Density-matrix bounds for HPNO as O–N–P bends, (5e, 4o)

The model geometry is planar Cs, with these bond lengths in Å: N–O 1.19; P–N 1.65; P–H 1.43. Angles: O–N–P 140°, H–P–N 92°. Dihedral: O–N–P–H 180°. From there the angle O–N–P is set to θ = 105°, 120°, 135°, 150°, 165° and 180°, the two arms turning rigidly in the molecular plane. At each point H is the Coulomb Hamiltonian of 5 electrons in the 4 natural orbitals of a ²A′ CASSCF/cc-pVDZ solution, with 13 inner orbitals (12 a′, 1 a″) kept full. This finite model is defined by its integrals in double precision, and its lower bounds say nothing about the continuum.

Orbitals at 135° (Cs labels; main atomic weights):
1 (a″): π(N–O); O 2p 71%, N 2p 28%
2 (a″): mixed π; P 3p 59%, N 2p 27%
3 (a′): in-plane π*(N–O); O 2p 55%, N 2p 34%
4 (a″): π*(N–O, P–N); N 2p 43%, P 3p 41%

E(θ) is H's lowest doublet eigenvalue, in millihartree (mEh) from −470.514 hartree. The correlation energy will mean its depth below Φ, the high-spin determinant of these orbitals with most weight in that state. How do the lower bounds hold up along this path, and what do they prove about its shape?

Energy bounds are rounded outwards (lower ones down, upper ones up). The gaps and percentages that follow come from the printed numbers, and are rounded up where marked ≤.

⟨H⟩ is linear in the one- and two-electron density matrices (the moments), so its minimum under conditions that every state obeys is a lower bound, here certified in interval arithmetic. The minimizing moments are called the optimum. With annihilators a, occupations n = a†a and their total N, ⟨B†B⟩ ≥ 0 for any linear combination B of monomials aa (D), a†a† (Q) or a†a (G). For aaa (T1) or a†aa (T2), the three-electron terms cancel in ⟨B†B + BB†⟩ ≥ 0. With S_z = S = 1/2, the sum rules are ⟨X(N↑ − 3)⟩ = ⟨X(N↓ − 2)⟩ = ⟨XS₊⟩ = 0 for X = 1 or a†a.

Full CI gives the trial state Ψ (²A′), which is numerically exact, so the gaps below are the lower bounds' own slack.
θ | natural occupations | weight of Φ | correlation energy | E ≤
105° | 2.00 1.82 1.00 0.19 | 0.90 | 42.9 | −18.690
120° | 1.99 1.84 1.00 0.17 | 0.91 | 41.1 | −36.214
135° | 1.99 1.85 1.00 0.16 | 0.92 | 40.5 | −39.989
150° | 1.99 1.86 1.00 0.15 | 0.92 | 40.7 | −36.402
165° | 1.99 1.87 1.00 0.14 | 0.92 | 40.7 | −30.131
180° | 1.99 1.87 1.00 0.14 | 0.92 | 40.6 | −27.002

Lower bounds, with each gap as a share of the correlation energy:
θ | DQ | DQG | DQG+T1 | DQG+T1+T2
105° | −42.5 (56%) | −19.120 (1.0%) | −18.691 (≤ 0.0024%) | −18.691 (≤ 0.0024%)
120° | −53.22 (41%) | −36.302 (0.21%) | −36.215 (≤ 0.0025%) | −36.215 (≤ 0.0025%)
135° | −48.04 (20%) | −39.990 (≤ 0.0025%) | −39.990 (≤ 0.0025%) | −39.990 (≤ 0.0025%)
150° | −41.49 (13%) | −36.403 (≤ 0.0025%) | −36.403 (≤ 0.0025%) | −36.403 (≤ 0.0025%)
165° | −34.56 (11%) | −30.132 (≤ 0.0025%) | −30.132 (≤ 0.0025%) | −30.132 (≤ 0.0025%)
180° | −31.19 (10%) | −27.003 (≤ 0.0025%) | −27.003 (≤ 0.0025%) | −27.003 (≤ 0.0025%)
mean seconds | 0.03 | 0.06 | 0.06 | 0.2

Next is the DQG optimum, uncertified. An eigenvalue is the least value of a condition's mean square over B with coefficients of norm 1 (– if above −10⁻⁵). Points where its gap is at most 0.002 mEh are left out.
θ | DQG gap | largest difference from Ψ's occupations | T1 eigenvalue | T2 eigenvalue | gap closed by T1
105° | 0.430 | 0.060 | −0.0032 | −0.0052 | 99.8%
120° | 0.088 | 0.011 | −0.0015 | −0.0021 | 99%

At 105°, where the DQG gap is largest in mEh, Ψ has the leading weights |2210⟩ 0.901, |2012⟩ 0.085, |2111⟩ 0.011 (digits are occupations of that point's natural orbitals, in order). The DQG optimum violates T1, for example on orbitals 1 [π(N–O)], 2 [π(P–N)] and 4 [π*(N–O, P–N)]. Take B₁ = a₄↓a₄↑a₁↓ and B₂ = a₄↓a₂↑a₁↓ (braces are anticommutators).
rounded mean of | Ψ | DQG
{B₁†, B₁} = n₁↓n₄↑n₄↓ + (1−n₁↓)(1−n₄↑)(1−n₄↓) = 1 − n₁↓ − n₄↑ − n₄↓ + n₁↓n₄↑ + n₁↓n₄↓ + n₄↑n₄↓ | 0.0852 | 0.0884
{B₂†, B₂} = n₁↓n₂↑n₄↓ + (1−n₁↓)(1−n₂↑)(1−n₄↓) | 0.0018 | 0.0015
{B₁†, B₂} = [n₁↓n₄↓ − (1−n₁↓)(1−n₄↓)]a†₄↑a₂↑ = −(1 − n₁↓ − n₄↓)a†₄↑a₂↑ | −0.0125 | −0.0162
For B = B₁ + 4B₂, the last column gives ⟨B†B + BB†⟩ = 0.0884 + 16×0.0015 − 8×0.0162 = −0.0172, against 0.0140 in Ψ. Alone, this 2×2 block gives E ≥ −19.079, closing 9.5% of the gap.

One point's lower bound and another's upper bound enclose E(180°) − E(135°), which the trial energies put at 12.987.
conditions | at least | at most | width over that
DQG | −27.003 − (−39.989) = 12.986 | −27.002 − (−39.990) = 12.988 | 0.015%
DQG+T1 | −27.003 − (−39.989) = 12.986 | −27.002 − (−39.990) = 12.988 | 0.015%
DQG+T1+T2 | −27.003 − (−39.989) = 12.986 | −27.002 − (−39.990) = 12.988 | 0.015%
DQG proves that 135° is the lowest of these points in this orbital space, whereas DQ cannot rule out 105°, 120° or 150°.